The C5–O6 π bond order in 2-aminooxazole from density matrices under an energy cap

2-Aminooxazole, C₃H₄N₂O, has the SMILES Nc1ncco1, whose order numbers its heavy atoms. It is held planar, with these (y, z) in Å: N1 (0.01, 1.96), C2 (0.09, 0.60), N3 (1.17, −0.13), C4 (0.66, −1.43), C5 (−0.69, −1.41), O6 (−1.08, −0.08), H on N1 (0.86, 2.50), H on N1 (−0.88, 2.42). The other hydrogens lie on the outer bisectors, with C–H = 1.09 Å. Ĥ is the Coulomb Hamiltonian of 8 π electrons (36 more are frozen) in 6 orbitals: π₁² π₂² π₃² π₄² of Hartree–Fock (RHF) in cc-pVDZ, and the 2 virtual π combinations closest to the STO-3G space. Its rounded integrals define a finite-basis problem, not the continuum one. Energies are in mEh, with totals counted from E(RHF) = −299.695 Eh. The Fock levels are π₁ −660 (50% on O6), π₂ −492 (55% on N1), π₃ −430 (36% on N3), π₄ −302 (37% on C5), π₅ 269 (36% on C2) and π₆ 345 (33% on C4). Percentages are uncertified weights of orbitals on atoms and, below, of vectors in excitations i → a of the RHF determinant (only the largest are listed).

ψ is the lowest of 105 ¹A′ states (in Cs), and A is the C5–O6 π bond order, ½(u†v + v†u) summed over spin, for their atomic p_x orbitals u and v. Operators are projected on these states. Atomic orbitals are the valence STO-3G functions, projected on the active orbitals and Löwdin-orthogonalized. Enclose ⟨A⟩ in ψ by semidefinite programs over the 372 elements of the one- and two-electron density matrices, given the electron number N, the spin S and an upper bound U on the energy. Bounds are rounded outwards. Widths are taken from the printed bounds; other table entries, intermediate steps and diagnostics use unrounded values.

The one-electron matrix of A has the rounded eigenvalues −0.5, 0 (×4), 0.5. Filling the unrounded ones from either end with 4 pairs gives A₋ = −1 ≤ A ≤ A₊ = 1. Shell by shell, RHF gives 2×0.2240 (π₁) + 2×0.1117 (π₂) − 2×0.0882 (π₃) − 2×0.0912 (π₄) ≈ 0.313. Every state has ⟨O†O⟩ ≥ 0 for O ~ aa (D), a†a† (Q) and a†a (G), and ⟨O†O + OO†⟩ ≥ 0 for aaa (T1) and a†aa (T2). For O ~ a†a that keep its spin and spatial symmetry, the eigenstate ψ also obeys 15 Brillouin equations ⟨[Ĥ, O]⟩ = 0 (B) and, being the lowest, stability, ⟨[O†, [Ĥ, O]]⟩ ≥ 0 (St). So ⟨A⟩ lies between the extremes of A over all density matrices that pass these tests and have ⟨Ĥ⟩ ≤ U; no gap is needed. With U = −46.59, from full CI, verified dual solutions give these intervals, whose widths are in units of 0.00431, the distance from RHF's 0.31250 to the uncertified true 0.31681:
conditions | largest block | seconds | energy ≥ | ⟨A⟩ | width
D and occupations ≤ 2 | 21 | 0.33 | −2478 | [A₋, A₊] | 460
DQ | 21 | 0.31 | −86 | [0.08, 0.56] | 110
DQG | 36 | 0.60 | −49.4 | [0.25, 0.38] | 30
DQG + B | 36 | 0.71 | −49.4 | [0.300, 0.334] | 7.9
DQG + T1 + T2 | 216 | 12 | −46.611 | [0.311, 0.323] | 2.8
DQG + T1 + T2 + B | 216 | 11 | −46.611 | [0.3155, 0.3181] | 0.60

B removes 74% of the DQG width. It cannot raise the energy bound, since the relaxed set is closed under orbital rotations. T1 and T2 take the distance from that bound to U from 2.81 to 0.021, for which a square-root law predicts a width of 0.13×√(0.021/2.81) ≈ 0.011; it is 0.012. Keeping occupations between 0 and 2, DQG + B gives [0.298, 0.339] without D, [0.25, 0.39] without Q and [0.22, 0.43] without G.

On states of this N and S, with the squares O†O sorted by O's spin, the DQG certificates read, with rounded multipliers, A − 0.25 ⪰ 0.0115(U − Ĥ) + squares, whose mean in ψ includes 27% from singlet G, 26% from singlet Q and 22% from triplet Q; and 0.38 − A ⪰ 0.0109(U − Ĥ) + squares, whose mean in ψ includes 31% from singlet Q, 28% from singlet G and 18% from triplet G. DQG's extreme one-electron density matrices (uncertified) differ most in:
element | of A | at the minimum | in ψ | at the maximum
π₄–π₅ | 0.141 | −0.019 | 0.032 | 0.087
π₃–π₅ | 0.136 | −0.056 | −0.019 | 0.027
π₁–π₆ | 0.149 | −0.052 | −0.008 | 0.030
π₂–π₆ | 0.097 | −0.027 | 0.006 | 0.041
The minimum has |⟨[Ĥ, O]⟩| = 53 for the rotation of π₁ into π₆, and a violated doublet T2 condition, led by a†(π₅) a(π₆) a(π₄). The maximum has |⟨[Ĥ, O]⟩| = 50 for the rotation of π₁ into π₆, and a violated doublet T2 condition, led by a†(π₄) a(π₃) a(π₅).

Looser caps give these intervals, beside the extremes over genuine states under the same cap:
cap U | all ¹A′ states (uncertified) | DQG | DQG + B | DQG + B + St
none | – | [A₋, A₊] | [−0.74, 0.90] | [−0.14, 0.73]
0 (RHF) | [0.05, 0.56] | [0.04, 0.57] | [0.21, 0.40] | [0.21, 0.40]
−45.2 (CISD) | [0.272, 0.361] | [0.23, 0.40] | [0.296, 0.338] | [0.296, 0.338]
−46.59 (full CI) | [0.3134, 0.3202] | [0.25, 0.38] | [0.300, 0.334] | [0.300, 0.334]

Under the RHF and CISD caps, DQG + B gives a narrower interval than perfect knowledge of which density matrices belong to states would. With no cap, B and St leave 44% of DQG's interval, and B alone 82%. The RHF value, 0.312505, is first excluded by DQG + T1 + T2 + B, and that proves that correlation in this space raises ⟨A⟩ by 0.0029 to 0.0056.